Stretching zero-point energy of trichloro(methyl)silane

Consider the 7 bonds of trichloro(methyl)silane (SMILES C[Si](Cl)(Cl)Cl), leaving out all other motion: 1, 2 and 3 are Si–Cl (2.067 Å, a = 1.52 Å⁻¹); 4 is C–Si (1.858 Å, a = 1.53 Å⁻¹); 5, 6 and 7 are C–H (1.101 Å, a = 1.92 Å⁻¹). With Δrᵢ a bond's extension and aᵢ its Morse parameter, let xᵢ = aᵢΔrᵢ ∈ ℝ, pᵢ = −i∂/∂xᵢ and yᵢ = 1 − exp(−xᵢ). Wilson's kinetic matrix and B3LYP/def2-SVP force constants, rounded and without couplings under 0.4%, give symmetric matrices g and f. In cm⁻¹, H = p·gp + y·fy, with

p·gp = 2.51(p₁² + p₂² + p₃²) + 4.7p₄² + 66.8(p₅² + p₆² + p₇²) − 0.88(p₁p₂ + p₁p₃ + p₂p₃) − 0.98(p₁p₄ + p₂p₄ + p₃p₄) − 2.8(p₄p₅ + p₄p₆ + p₄p₇) − 3.3(p₅p₆ + p₅p₇ + p₆p₇),
y·fy = 31900(y₁² + y₂² + y₃²) + 33200y₄² + 36500(y₅² + y₆² + y₇²) + 3000(y₁y₂ + y₁y₃ + y₂y₃) + 1500(y₁y₄ + y₂y₄ + y₃y₄) + 320(y₄y₅ + y₄y₆ + y₄y₇).

Bound its lowest eigenvalue E. All claims are about this model, not about experiment.

Bounds, including any figure marked "at least", are rounded outwards (lower ones down, upper ones up); within lower bounds, ε and d·η/2 are rounded up, and the bonds' energies down. The percentages below come from the printed numbers.

Uncoupled, each bond would be a Morse oscillator with energy √(gᵢᵢfᵢᵢ) − gᵢᵢ/4, in all 3·282.337 + 393.844 + 3·1544.774 = 5875.177. Since |2gᵢⱼpᵢpⱼ| ≤ ε(gᵢᵢpᵢ² + gⱼⱼpⱼ²) for ε = |gᵢⱼ|/√(gᵢᵢgⱼⱼ), and likewise for f, paying for the cross terms leaves the shares (0.505, 0.505, 0.505, 0.331, 0.87, 0.87, 0.87) of the gᵢᵢ and (0.88, 0.88, 0.88, 0.913, 0.995, 0.995, 0.995) of the fᵢᵢ. So E ≥ 3·188.31 + 216.76 + 3·1438.27 = 5096.5, and with one quantum in bond 1 the next level is at least 5471.23.

Completing a square with any vector field F(x) gives p·gp ≥ div F − F·g⁻¹F. Take F = N(y − η) for a matrix N with diagonal d, so that div F = Σdᵢ(1 − yᵢ), and put η = f⁻¹d/2. What remains is a quadratic form, and

E ≥ tr N − d·η/2 whenever f − Nᵀg⁻¹N ⪰ 0.

For N = diag(204, 204, 204, 232.7, 1480.7, 1480.7, 1480.7) that matrix has the pivots 13100, 12300, 11000, 17000, 2980, 2240, 12.3, and E ≥ 5286.8 − 46.25. The choice N = √(gf) makes the matrix vanish. Its trace is half the sum of the harmonic frequencies 446.1, 598.9, 598.9, 794.4, 3046.1, 3161.3, 3161.3, which before their rounding is at least 5903.486. It has d = (277.24, 277.24, 277.24, 388.80, 1560.99, 1560.99, 1560.99) and η = (0.00386, 0.00386, 0.00386, 0.00529, 0.0214, 0.0214, 0.0214), whose unrounded values give d·η/2 ≤ 52.647.

From above, take the product of exp(−bᵢ(1 − mᵢ)xᵢ + bᵢyᵢ), with b = (112.7, 112.7, 112.7, 84.05, 23.38, 23.38, 23.38) and means ⟨y⟩ = m = (0.00394, 0.00394, 0.00394, 0.00537, 0.0214, 0.0214, 0.0214). Its energy is 2911.64 (kinetic) + 2910.98 (variances) + 52.93 (m·fm). Ritz's method multiplies it by polynomials in y. Each distance below is to the best opposite bound, 5850.839 or 5850.893, relative to the anharmonic correction 52.647.

method | bound | distance | time
N diagonal | ≥ 5240.55 | 1160% | 40 ms
N on bonds that meet (31 entries) | ≥ 5849.93 | 1.8% | 50 ms
N full (49 entries) | ≥ 5850.839 | 0.10% | 20 ms
degree 0 (1 function) | ≤ 5875.6 | 47% | 50 ms
degree 2 (36 functions) | ≤ 5852.2 | 2.6% | 60 ms
degree 4 (330 functions) | ≤ 5850.96 | 0.23% | 70 ms
degree 6 (1716 functions) | ≤ 5850.896 | 0.11% | 100 ms
degree 8 (6435 functions) | ≤ 5850.893 | 0.10% | 300 ms

Temple's inequality cannot start, since 5471.23 is 380 below the trial energy. So 5850.839 ≤ E ≤ 5850.893 for trichloro(methyl)silane, and the uncoupled value is too high by at least 24.

Forcing some entries of N to zero, and maximizing its trace again, shows what the 5 kinds of pair with the largest |NᵢⱼNⱼᵢ| are worth; the loss is the fall in the lower bound. Couplings are relative to the geometric mean of the diagonal, and the correlation of the y's is the Ritz state's.

pairs | bonds | in g | in f | correlation | loss
(1,4) (2,4) (3,4) | Si–Cl, C–Si | −0.143 | 0.023 | −0.086 | 84
(4,5) (4,6) (4,7) | C–Si, C–H | −0.079 | 0.005 | −0.035 | 98
(1,2) (1,3) (2,3) | Si–Cl, Si–Cl | −0.175 | 0.047 | −0.118 | 130
(5,6) (5,7) (6,7) | C–H, C–H | −0.025 | 0 | −0.012 | 110
(1,7) (2,5) (3,6) | Si–Cl, C–H | 0 | 0 | −0.0004 | 0.29

For other masses, recalculate the full N, and the Ritz value at degree 8 with b and m adapted to the new g. A deuteron on bond 5 makes g₅₅ = 35.99 and 5442.055 ≤ E ≤ 5442.112.

Gaps and ratios use the printed bounds unless stated. Intermediate decimals and uncertified values are each rounded from full precision. The final lower bound is that of the full N, kept to eight decimals.